Relaxation of a shock in a biased exclusion process with up to 3 particles a site

A particle hops from a site with a to a neighbour with b at rate u(a)v(b) times 3/4 to the right and 1/4 to the left, where u(1…3) = 1, 1, 1 and v(0…2) = 1, 1, 1. Detailed balance makes minus the generator similar to a symmetric H = Σhᵢ on the infinite chain. Bound Δ, the infimum of its positive spectrum over finite changes to the empty chain, the full chain and the kink that is empty on the left and full on the right.

All bounds are rounded outwards (lower ones down, upper ones up). The percentage width comes from the printed bounds, as does the percentage after “more than”, which is rounded up.

By occupations, minus the generator has these nonzero blocks on one bond:
01 10 (and 1 more with this spectrum): [[1,−1], [−3,3]]/4, eigenvalues 0, 1
02 11 20 (and 1 more with this spectrum): [[1,−1,0], [−3,4,−1], [0,−3,3]]/4, characteristic polynomial x(16x² − 32x + 13), eigenvalues 0, (4 − √3)/4, (4 + √3)/4
03 12 21 30: [[1,−1,0,0], [−3,4,−1,0], [0,−3,4,−1], [0,0,−3,3]]/4, characteristic polynomial x(x − 1)(8x² − 16x + 5), eigenvalues 0, (4 − √6)/4, 1, (4 + √6)/4
The largest eigenvalue of any block is at most 17/10. The slowest blocks on two bonds are
001 010 100 (and 1 more with this spectrum): [[1,−1,0], [−3,4,−1], [0,−3,3]]/4, characteristic polynomial x(16x² − 32x + 13), eigenvalues 0, (4 − √3)/4, (4 + √3)/4
002 011 020 101 110 200 (and 1 more with this spectrum): [[1,−1,0,0,0,0], [−3,5,−1,−1,0,0], [0,−3,4,0,−1,0], [0,−3,0,4,−1,0], [0,0,−3,−3,7,−1], [0,0,0,0,−3,3]]/4, characteristic polynomial x(x − 1)(8x² − 16x + 5)(8x² − 24x + 13), eigenvalues 0, (4 − √6)/4, (6 − √10)/4, 1, (4 + √6)/4, …
3 particles (and 1 more with this spectrum): characteristic polynomial x(16x² − 48x + 29)(16x³ − 80x² + 113x − 40)(256x⁴ − 1024x³ + 1392x² − 736x + 121), eigenvalues 0, 0.299, 0.535, 0.732, (6 − √7)/4, …
4 particles (and 1 more with this spectrum): eigenvalues 0, 0.350, 0.628, 0.754, 0.806, …

Upper bounds. A lone particle or hole has the band w(1 − (√3/2)cos k), with w = 1, so Δ ≤ 0.1340. A kink's sector has exactly one zero mode, so by min–max the second level of any truncation is at least Δ. The configurations …0033…, …001233…, …0010233…, …002133…, …0013233… give [[1,−1,0,0,0], [−3,6,−1,−1,−1], [0,−3,6,0,0], [0,−3,0,6,0], [0,−3,0,0,6]]/4, whose lowest level is about 0.0693 and whose second is at most 0.884. A droplet, a few particles in the empty chain or holes in the full one, has no zero mode, so its first level counts. It is taken up to translation, at k = 0. Keeping more and more configurations, and leaving out sectors that repeat a last bound:
sector of | configurations kept | Δ ≤ | seconds, including any abandoned larger truncations
…0033… | 5, 22, 198 | 0.884, 0.381, 0.196 | 0.8
…00133… | 7, 27, 232 | 0.812, 0.445, 0.235 | 0.8
…00200… | 3, 5, 9, 15, 31 | 0.364, 0.286, 0.257, 0.251, 0.251 | 0.03
…00300… | 6, 15, 45, 120, 496 | 0.469, 0.378, 0.344, 0.339, 0.339 | 0.6
…003100… | 10, 31, 122, 441 | 0.713, 0.479, 0.421, 0.412 | 1
…330233… | 10, 31, 122, 441 | 0.630, 0.477, 0.421, 0.412 | 1

Lower bounds. Let εₘ be the least nonzero level of m consecutive terms with open ends. Terms more than 1 apart commute, so their products are ≥ 0, and ‖h‖ ≤ 1.7. Squaring the block and adding its translates, as Knabe did, then gives Δ ≥ (mεₘ − 1.7)/(m − 1), which no length below makes positive. More flexibly, a semidefinite program makes Σᵢⱼhᵢhⱼ/(m − |i − j|) − γΣhᵢ/m + Y⊗1 − 1⊗Y ≥ 0 on the block, where Y acts on the excited states of m − 1 terms, within each class of strings that they connect. Over all translates Y cancels and only distant products are missing, so H² ≥ γH and Δ ≥ γ.
m | largest matrix | εₘ ≥ | particles in it | unknowns in Y | γ | seconds
2 | 12 | 0.2993 | 3 | 14 | 0.104 | 0.06
3 | 44 | 0.2429 | 6 | 258 | 0.1290 | 0.2
4 | 155 | 0.2138 | 6 | 3918 | 0.1319 | 17
5 | 580 | 0.1938 | 9 | – | not run | 1

What mattered at m = 3. Each version of that inequality is limited by a worst block state (uncertified), whose products at distance 0, 1, … add up to about the best γ, in units of its energy. With Y = 0 it has 27.6, 44.8, 27.6% of its energy on successive terms (averaged over degenerate states), whereas Y forces equal shares.
version | % of its energy in the leading parts of h, by particles n on the bond | products by distance | γ
Y = 0 | n = 3: 38, n = 1: 21, n = 5: 21, n = 2: 10, the rest: 10 | 0.7295, −0.6907, 0.0001 | 0.0388
no products beyond distance 1 | n = 1: 31, n = 5: 31, n = 3: 26, n = 2: 6, the rest: 6 | 0.832, −0.714 | 0.118
full | n = 1: 36, n = 5: 36, n = 3: 18, n = 2: 5, the rest: 5 | 0.867, −0.741, 0.003 | 0.1290

So 0.1319 ≤ Δ ≤ 0.1340, a width of 1.6% of the upper bound. No kink or droplet has a positive level more than 1.6% below the lower of the lone particle's and hole's bands.